Moment hierarchy for the mixed-field Ising antiferromagnet on the three-dimensional Lieb lattice, g = 3, h = 1.2

Spins 1/2 with Pauli matrices X, Y, Z sit on the infinite three-dimensional Lieb lattice (a simple cubic lattice with an extra site on every bond). Its 3D cell has four sites (A, B1 to B3), and B1(0,1,0) is B1 shifted by (0,1,0) cells. Each cell's six bonds are equivalent, with J = 1: A–B1, A–B1(0,1,0), A–B2, A–B2(0,0,1), A–B3, A–B3(−1,0,0).
H = Σ J ZᵢZⱼ − h Σ Xᵢ − g Σ Zᵢ counts each bond once, with g = 3 and h = 1.2. Bound the ground-state energy per site, e.

Bounds and proved ranges are rounded outwards (lower ends down, upper ends up). Gaps and percentages come from the printed numbers.

Let z be the mean of ⟨ZZ⟩ over the bonds, x(A), x(B) those of ⟨X⟩ over each letter's sites and m(A), m(B) those of ⟨Z⟩ over each letter's sites. Then e = 1.5 z − 0.3 x(A) − 0.9 x(B) − 0.75 m(A) − 2.25 m(B). Squares give a first bound. Products are symmetrized, so that anticommuting strings cancel, and a string outside H is bounded by ±1.
Call A site 0 and B1, B2, B3, B1(0,1,0), B2(0,0,1), B3(−1,0,0) sites 1 to 6, with T₁ = Z₀Z₁+Z₀Z₂+Z₀Z₃+Z₀Z₄+Z₀Z₅+Z₀Z₆, T₂ = X₀ and T₃ = Z₀. For V = −1.88 − 0.31 T₁ + T₂ + 0.31 T₃,
  0 ≤ V² = 3.5344 + 1.1656 T₁ − 3.76 T₂ − 1.1656 T₃ + 0.0961 T₁² − 0.62 T₁T₂ − 0.1922 T₁T₃ + T₂² + 0.62 T₂T₃ + 0.0961 T₃².
On average T₁ = 6z, T₂ = x(A), T₃ = m(A), T₁² ≤ 36, T₁T₂ = 0, T₁T₃ = 6m(B), T₂² = 1, T₂T₃ = 0 and T₃² = 1, so 6.9936 z − 3.76 x(A) − 1.1656 m(A) − 1.1532 m(B) ≥ −8.0901.
Call B1 site 0 and A, A(0,−1,0) sites 1 to 2, with T₁ = Z₀Z₁+Z₀Z₂, T₂ = X₀ and T₃ = Z₀. For V = −1.43 − 0.22 T₁ + 0.42 T₂ + T₃,
  0 ≤ V² = 2.0449 + 0.6292 T₁ − 1.2012 T₂ − 2.86 T₃ + 0.0484 T₁² − 0.1848 T₁T₂ − 0.44 T₁T₃ + 0.1764 T₂² + 0.84 T₂T₃ + T₃².
On average T₁ = 2z, T₂ = x(B), T₃ = m(B), T₁² ≤ 4, T₁T₂ = 0, T₁T₃ = 2m(A), T₂² = 1, T₂T₃ = 0 and T₃² = 1, so 1.2584 z − 1.2012 x(B) − 0.88 m(A) − 2.86 m(B) ≥ −3.4149.
Multiplying by 0.07966 and 0.7493 and adding gives e ≥ −3.20325 + R, with the remainder R = −0.00003 z − 0.00048 x(A) + 0.00006 x(B) + 0.00224 m(A) − 0.01514 m(B) (rounded away from zero). Since z ≤ 1, x(A) ≤ 1, x(B) ≥ −1, m(A) ≥ −1 and m(B) ≤ 1, R ≥ −0.01795. So e ≥ −3.2212.

Any state bounds e from above. These repeat a unit along the given cell vectors, perhaps with commuting or disjoint gates on top, so that interval arithmetic can evaluate them on the infinite lattice.
optimized unit | repeated by | e ≤
four unentangled spins | (1,0,0) (0,1,0) (0,0,1) | −3.1674
four spins with 6 commuting gates exp(−iθSᶻSᶻ), one a bond, in local axes | (1,0,0) (0,1,0) (0,0,1) | −3.1685
one 16-site cluster | (1,0,1) (1,0,−1) (0,2,0) | −3.1682
one 16-site cluster joined by four 4-site gates | (1,0,0) (0,2,0) (0,0,2) | −3.1685

The matrix ⟨P†Q⟩ over any list of operators is positive semidefinite in every state. A ground state averaged over symmetries keeps its energy, so entries can be equated under translations and 48 point operations, and many vanish or coincide by spin symmetries and time reversal. Optimizing over the remaining entries, or moments, is a semidefinite program, whose dual certificate is verified in interval arithmetic. Lists are centred on A and B1, with 1 included, and reach is the sum of an operator's sites' distances from the centre, in bonds. For example, with A, B1, B2, B3 as sites 0 to 3, the matrix's real part includes
P \ Q | Z₀ | Z₁ | Z₂ | Z₃ | iY₀
Z₀ | 1 | z | z | z | x(A)
Z₁ | z | 1 | ⟨Z₁Z₂⟩ | ⟨Z₁Z₂⟩ | 0
Z₂ | z | ⟨Z₁Z₂⟩ | 1 | ⟨Z₁Z₂⟩ | 0
Z₃ | z | ⟨Z₁Z₂⟩ | ⟨Z₁Z₂⟩ | 1 | 0
iY₀ | x(A) | 0 | 0 | 0 | 1

rung | operators added (how many at each centre) | moments | e ≥ | relative gap to −3.1685 | uncertified z, x(A), x(B), m(A), m(B) | seconds
1 | X, Y, Z to reach 1 (21+9); H's own bond strings to reach 1 (6+2) | 27 | −3.1690 | 0.016% | −0.89, 0.40, 0.24, −0.91, 0.97 | <0.1
2 | H's own bond strings to reach 3 (12+12) | 44 | −3.1690 | 0.016% | −0.89, 0.40, 0.24, −0.92, 0.97 | <0.1
3 | other Pauli strings on bonds to reach 1 (48+16) | 84 | −3.1687 | 0.0063% | −0.89, 0.40, 0.24, −0.92, 0.97 | <0.1
4 | products of spins two steps apart to reach 2 (189+99) | 552 | −3.1686 | 0.0032% | −0.89, 0.40, 0.24, −0.92, 0.97 | 1
5 | X, Y, Z to reach 4 (183+207); H's own bond strings to reach 5 (42+22); other Pauli strings on bonds to reach 3 (96+96) | 2647 | −3.1686 | 0.0032% | −0.89, 0.40, 0.24, −0.92, 0.97 | 17

Starting from rung 4's −3.1686, each group of operators is either dropped or extended by one shell, and the extensions' gains were used to choose rung 5:
operators | e ≥ if dropped | next reach (how many) | moments | e ≥ if extended
X, Y, Z | −3.1687 | 2 (39+39) | 602 | −3.1686
H's own bond strings | −3.1686 | 5 (42+22) | 727 | −3.1686
other Pauli strings on bonds | −3.1687 | 3 (96+96) | 1108 | −3.1686
products of spins two steps apart | −3.1687 | not run | – | –

Rung 4 raises the −3.2212 worked out above to −3.1686, with a separate certificate that isn't printed. So −3.1686 ≤ e ≤ −3.1685. Diagonalizing 16 sites with periods (1,0,1) (1,0,−1) (0,2,0) gives an uncertified −3.1686. Minimizing and maximizing a mean under rung 4 and e ≤ −3.1685 bounds it too.
symmetry-averaged mean | rung 5, uncertified | best trial state | proved range
z | −0.891 | −0.891 | −0.897 to −0.884
x(A) | 0.398 | 0.397 | 0.383 to 0.412
x(B) | 0.243 | 0.243 | not run
m(A) | −0.917 | −0.917 | not run
m(B) | 0.970 | 0.970 | 0.967 to 0.972
ZZ on A–A(1,0,0) (2 steps) | 0.841 | not run | 0.828 to 0.852
ZZ on A–B1(1,0,0) (3 steps) | −0.889 | not run | −0.896 to −0.882
ZZ on A–B1(0,−1,0) (3 steps) | −0.889 | not run | −0.896 to −0.882
ZZ on A–A(1,1,0) (4 steps) | 0.840 | not run | not run
ZZ on A–A(2,0,0) (4 steps) | 0.840 | not run | not run

At other values of h, rung 4 and a state with commuting gates, its repeating unit and angles chosen afresh for each row, give these bounds, beside some of the rung's uncertified means:
h | e ≥ | e ≤ | relative gap | x(A) | x(B) | ZZ on A–A(1,0,0)
0.45 | −3.0237 | −3.0236 | 0.0033% | 0.15 | 0.09 | 0.98
0.7 | −3.0573 | −3.0572 | 0.0033% | 0.23 | 0.14 | 0.95
0.95 | −3.1056 | −3.1055 | 0.0032% | 0.32 | 0.19 | 0.90
1.45 | −3.2465 | −3.2464 | 0.0031% | 0.48 | 0.30 | 0.77
1.7 | −3.3393 | −3.3391 | 0.0060% | 0.56 | 0.35 | 0.69
2.2 | −3.5692 | −3.5686 | 0.017% | 0.70 | 0.46 | 0.50